A ladder of bounds on the lowest ¹A′, ³A′ and ³A″ levels of LiHeH⁴⁺ (triangle with sides R and 3R/2 at 60°, R = 1.25 bohr)

Two electrons move in the continuum around fixed nuclei: He is a distance R from H and Li is 3R/2 from it, at an angle of 60°, where R = 1.25. In atomic units Ĥ = h₁ + h₂ + 1/r₁₂, with h = −∇²/2 − 2/r_He − 1/r_H − 3/r_Li. Energies omit the nuclear repulsion, 2/1.25 + 6/1.654 + 3/1.875 ≈ 6.828. The point group is Cs, with He at (0.89, 0, 0), H at (0.38, −1.14, 0) and Li at (−0.72, 0.38, 0). In each of the sectors ¹A′ (totally symmetric), ³A′ and ³A″ (transforming like z), the levels are E₀ ≤ E₁ ≤ …, with each multiplet counted once. Enclose E₀.

Bounds are rounded outwards (lower ones and ρ down, upper ones up). Percentage gaps come from the printed numbers.

The simplest bound unites the centres. With the hydrogen-like g_A = −∇²/2 − 6/r_A, h = (1/3)g_He + (1/6)g_H + (1/2)g_Li, so dropping the repulsion and filling each g's shells gives at least −36 for singlets (1s²) and −22.5 for triplets (1s 2s). The states of h below −0.85 are counted by the eigenvalues above 1 of its Birman–Schwinger kernel. Expanding that in 1950 Sturmians, with a bound on the rest, shows that eigenvalue number 30 is at most 0.981, so there are only 29: 19×a′ + 10×a″. Gaussian orbitals |i⟩ approximate those, and 4×a′ + 2×a″ more allow for correlation. Bounds on their residuals prove h ≥ Σ eᵢ|i⟩⟨i| − 0.85(1 − P), where P projects on all 35. These are the main ones used below, with their radius about the centre of charge, their mean inverse distance from each kind of centre (which shows where they sit) and their e:

orbital | √⟨r²⟩ | ⟨1/r_He⟩ | ⟨1/r_H⟩ | ⟨1/r_Li⟩ | e
1a′ | 0.952 | 0.65 | 0.56 | 2.92 | −6.292
2a′ | 1.10 | 1.98 | 0.90 | 0.78 | −4.600
3a′ | 1.43 | 0.85 | 1.12 | 0.69 | −3.075
1a″ | 1.50 | 0.68 | 0.59 | 0.79 | −2.767
4a′ | 1.6 | 0.90 | 0.62 | 0.87 | −2.393
5a′ | 2.1 | 0.53 | 0.48 | 0.77 | −2.326
2a″ | 2.0 | 0.62 | 0.54 | 0.62 | −1.942
3a″ | 2.3 | 0.49 | 0.50 | 0.49 | −1.682
4a″ | 3.1 | 0.40 | 0.36 | 0.43 | −1.445

¹A′ has 23·24/2 (a′⊗a′) + 12·13/2 (a″⊗a″) = 354 configurations. ³A′ has 23·22/2 (a′⊗a′) + 12·11/2 (a″⊗a″) = 319 configurations. ³A″ has 23·12 (a′⊗a″) = 276 configurations. Without repulsion a configuration has its bare energy, the sum of its e. A state with an electron outside P is only known to lie above −6.292 − 0.85 = −7.142, a ceiling on every bound from these orbitals. Bazley's projection restores part of the repulsion: by Cauchy–Schwarz, 1/r₁₂ is at least the operator that is (Q r₁₂ Q)⁻¹ on a set Q of configurations and 0 elsewhere, so that replacement lowers every level.

Alone in Q, a configuration is lifted by 1/⟨r₁₂⟩, which is less than its true ⟨1/r₁₂⟩, while the others stay at their bare energies. The lowest few are:

sector | configuration | bare | ⟨r₁₂⟩ | bare + 1/⟨r₁₂⟩ | ⟨1/r₁₂⟩
¹A′ | (1a′)² | −6.292 − 6.292 = −12.584 | 0.7642 | −11.28 | 1.81
¹A′ | 1a′ 2a′ | −6.292 − 4.600 = −10.892 | 1.583 | −10.26 | 0.820
¹A′ | 1a′ 3a′ | −6.292 − 3.075 = −9.367 | 1.697 | −8.78 | 0.729
¹A′ | (2a′)² | −4.600 − 4.600 = −9.200 | 1.100 | −8.29 | 1.26
³A′ | 1a′ 2a′ | −6.292 − 4.600 = −10.892 | 1.711 | −10.31 | 0.647
³A′ | 1a′ 3a′ | −6.292 − 3.075 = −9.367 | 1.769 | −8.80 | 0.651
³A′ | 1a′ 4a′ | −6.292 − 2.393 = −8.685 | 1.746 | −8.11 | 0.713
³A′ | 1a′ 5a′ | −6.292 − 2.326 = −8.618 | 1.874 | −8.08 | 0.642
³A″ | 1a′ 1a″ | −6.292 − 2.767 = −9.059 | 1.640 | −8.45 | 0.720
³A″ | 1a′ 2a″ | −6.292 − 1.942 = −8.234 | 2.103 | −7.76 | 0.580
³A″ | 1a′ 3a″ | −6.292 − 1.682 = −7.974 | 2.356 | −7.55 | 0.486
³A″ | 1a′ 4a″ | −6.292 − 1.445 = −7.737 | 2.977 | −7.40 | 0.413

With Q made of all configurations of the lowest orbitals (27 s in all), each sector's first two levels are bounded as follows:

orbitals | size of Q in ¹A′ | E₀ ≥ | E₁ ≥ | size of Q in ³A′ | E₀ ≥ | E₁ ≥ | size of Q in ³A″ | E₀ ≥ | E₁ ≥
1 | 1 | −11.276 | −10.892 | 0 | −10.892 | −9.367 | 0 | −9.059 | −8.234
2 | 3 | −11.255 | −10.199 | 1 | −10.308 | −9.367 | 0 | −9.059 | −8.234
3 | 6 | −11.253 | −10.198 | 3 | −10.308 | −8.802 | 0 | −9.059 | −8.234
4 | 7 | −11.251 | −10.198 | 3 | −10.308 | −8.802 | 3 | −8.449 | −8.234
6 | 16 | −11.224 | −10.168 | 10 | −10.288 | −8.796 | 5 | −8.445 | −8.234
9 | 31 | −11.212 | −10.159 | 22 | −10.284 | −8.789 | 14 | −8.437 | −7.974
13 | 55 | −11.210 | −10.158 | 42 | −10.284 | −8.778 | 36 | −8.423 | −7.732
29 | 245 | −11.196 | −10.148 | 216 | −10.279 | −8.773 | 190 | −8.417 | −7.715
32 | 308 | −11.125 | −10.117 | 276 | −10.270 | −8.768 | 220 | −8.414 | −7.714
35 | 354 | −11.103 | −10.111 | 319 | −10.269 | −8.761 | 276 | −8.400 | −7.697

For a normalized ψ of K symmetrized correlated Gaussians, λ = ⟨Ĥ⟩ is an upper bound and r = (Ĥ − λ)ψ is the residual. If λ < ρ ≤ E₁, then (Ĥ − E₀)(Ĥ − ρ) ≥ 0, which gives Temple's E₀ ≥ λ − ‖r‖²/(ρ − λ). Even with half its kinetic energy, h is certified to stay above −11.9. So with T the electrons' kinetic energy and any s > 0, Ĥ + c ≥ (T + s)/2 for c = 23.8 + s/2. Dividing the product by Ĥ + c discounts the residual's short wavelengths, and gives the weighted bound E₀ ≥ λ − μ(ρ + c)/(ρ − λ) for a certified μ ≥ 2⟨r|(T + s)⁻¹|r⟩. Both norms are rounded up far enough to cover the rounding of λ.

¹A′ has ρ = −10.111, s = 5 and c = 26.3:

K | λ | ‖r‖² | μ | Temple's bound | weighted bound | seconds
4 | −10.823 | 26.1 | 0.228 | −47.5 | −16.008 | 0.2
8 | −10.933 | 16.3 | 0.0821 | −30.8 | −12.550 | 0.5
16 | −10.963 | 11.4 | 0.0227 | −24.4 | −11.395 | 1.0
32 | −10.9734 | 4.65 | 0.00375 | −16.37 | −11.0438 | 2.3
64 | −10.97483 | 2.10 | 0.000491 | −13.41 | −10.98404 | 5.3
128 | −10.975014 | 0.862 | 4.52×10⁻⁵ | −11.973 | −10.975861 | 14
256 | −10.975029 | 0.379 | 6.11×10⁻⁶ | −11.414 | −10.975144 | 47

In the last row ρ − λ = 0.864029, so the weighted bound subtracts 6.11×10⁻⁶·16.189/0.864029 ≤ 0.000115.

³A′ has ρ = −8.761, s = 5 and c = 26.3:

K | λ | ‖r‖² | μ | Temple's bound | weighted bound | seconds
4 | −10.133 | 21.3 | 0.189 | −25.7 | −12.550 | 0.2
8 | −10.206 | 11.0 | 0.0575 | −17.82 | −10.904 | 0.5
16 | −10.235 | 6.69 | 0.0170 | −14.78 | −10.438 | 1.0
32 | −10.2441 | 3.81 | 0.00334 | −12.82 | −10.2836 | 2.3
64 | −10.24537 | 1.62 | 0.000424 | −11.34 | −10.25038 | 5.3
128 | −10.245533 | 0.762 | 4.66×10⁻⁵ | −10.759 | −10.246084 | 15
256 | −10.2455496 | 0.300 | 6.54×10⁻⁶ | −10.448 | −10.2456269 | 49

In the last row ρ − λ = 1.4845496, so the weighted bound subtracts 6.54×10⁻⁶·17.539/1.4845496 ≤ 0.0000773.

³A″ has ρ = −7.697, s = 5 and c = 26.3:

K | λ | ‖r‖² | μ | Temple's bound | weighted bound | seconds
4 | −8.292 | 16.0 | 0.108 | −35.2 | −11.669 | 0.3
8 | −8.354 | 9.29 | 0.0388 | −22.5 | −9.453 | 0.7
16 | −8.373 | 5.69 | 0.0106 | −16.80 | −8.665 | 1.6
32 | −8.3786 | 2.88 | 0.00249 | −12.61 | −8.4466 | 3.3
64 | −8.3796 | 1.25 | 0.000488 | −10.22 | −8.3929 | 7.5
128 | −8.37979 | 0.580 | 0.000113 | −9.230 | −8.38287 | 20
256 | −8.379828 | 0.497 | 3.04×10⁻⁵ | −9.108 | −8.380657 | 73

In the last row ρ − λ = 0.682828, so the weighted bound subtracts 3.04×10⁻⁵·18.603/0.682828 ≤ 0.000829.

Here are the lower bounds together. In brackets is each one's gap to the best upper bound, relative to the ionization energy (the ion's ground energy, from a separate trial function, less this level's upper bound: −6.284 + 10.975 = 4.691 for ¹A′, −6.284 + 10.245 = 3.961 for ³A′, −6.284 + 8.379 = 2.095 for ³A″).

method | ¹A′ | ³A′ | ³A″
united centres | −36 (533%) | −22.5 (309%) | −22.5 (674%)
bare | −12.584 (34%) | −10.892 (16%) | −9.059 (32%)
Bazley, one configuration | −11.276 (6.4%) | −10.308 (1.6%) | −8.450 (3.3%)
Bazley, 35 orbitals | −11.103 (2.7%) | −10.269 (0.59%) | −8.400 (0.96%)
Temple | −11.414 (9.4%) | −10.448 (5.1%) | −9.108 (35%)
weighted | −10.975144 (0.0025%) | −10.2456269 (0.0020%) | −8.380657 (0.040%)
E₀ ∈ | [−10.975144, −10.975029] | [−10.2456269, −10.2455496] | [−8.380657, −8.379828]

³A′ − ¹A′ is in [0.7294021, 0.7295944], and the first row whose bound on ³A′ proves that order is "bare". ³A″ − ¹A′ is in [2.594372, 2.595316], and the first row whose bound on ³A″ proves that order is "bare". Adding at least 6.828 for the centres puts ¹A′ above −4.148, at least 3.074 above separated ground-state Li⁺ + He²⁺ + H⁺ (at most −(3 − 5/16)² ≤ −7.222, by a screened 1s² trial function). Adding at least 6.828 for the centres puts ³A′ above −3.418, at least 3.082 above separated ground-state Li²⁺ + He⁺ + H⁺ (−9/2 − 2 = −6.5). The lowest triplet is ³A′, as the same methods give ³A″ ≥ −8.380657. The last trial functions have these means, which are not bounds (Σ runs over the electrons, and equivalent centres are averaged):

state | kinetic energy | r₁₂ | 1/r₁₂ | Σ1/r_He | Σ1/r_H | Σ1/r_Li
¹A′ | 6.694 | 1.05 | 1.341 | 1.587 | 1.206 | 4.877
³A′ | 6.865 | 1.77 | 0.620 | 2.636 | 1.454 | 3.668
³A″ | 5.515 | 1.87 | 0.624 | 1.339 | 1.151 | 3.563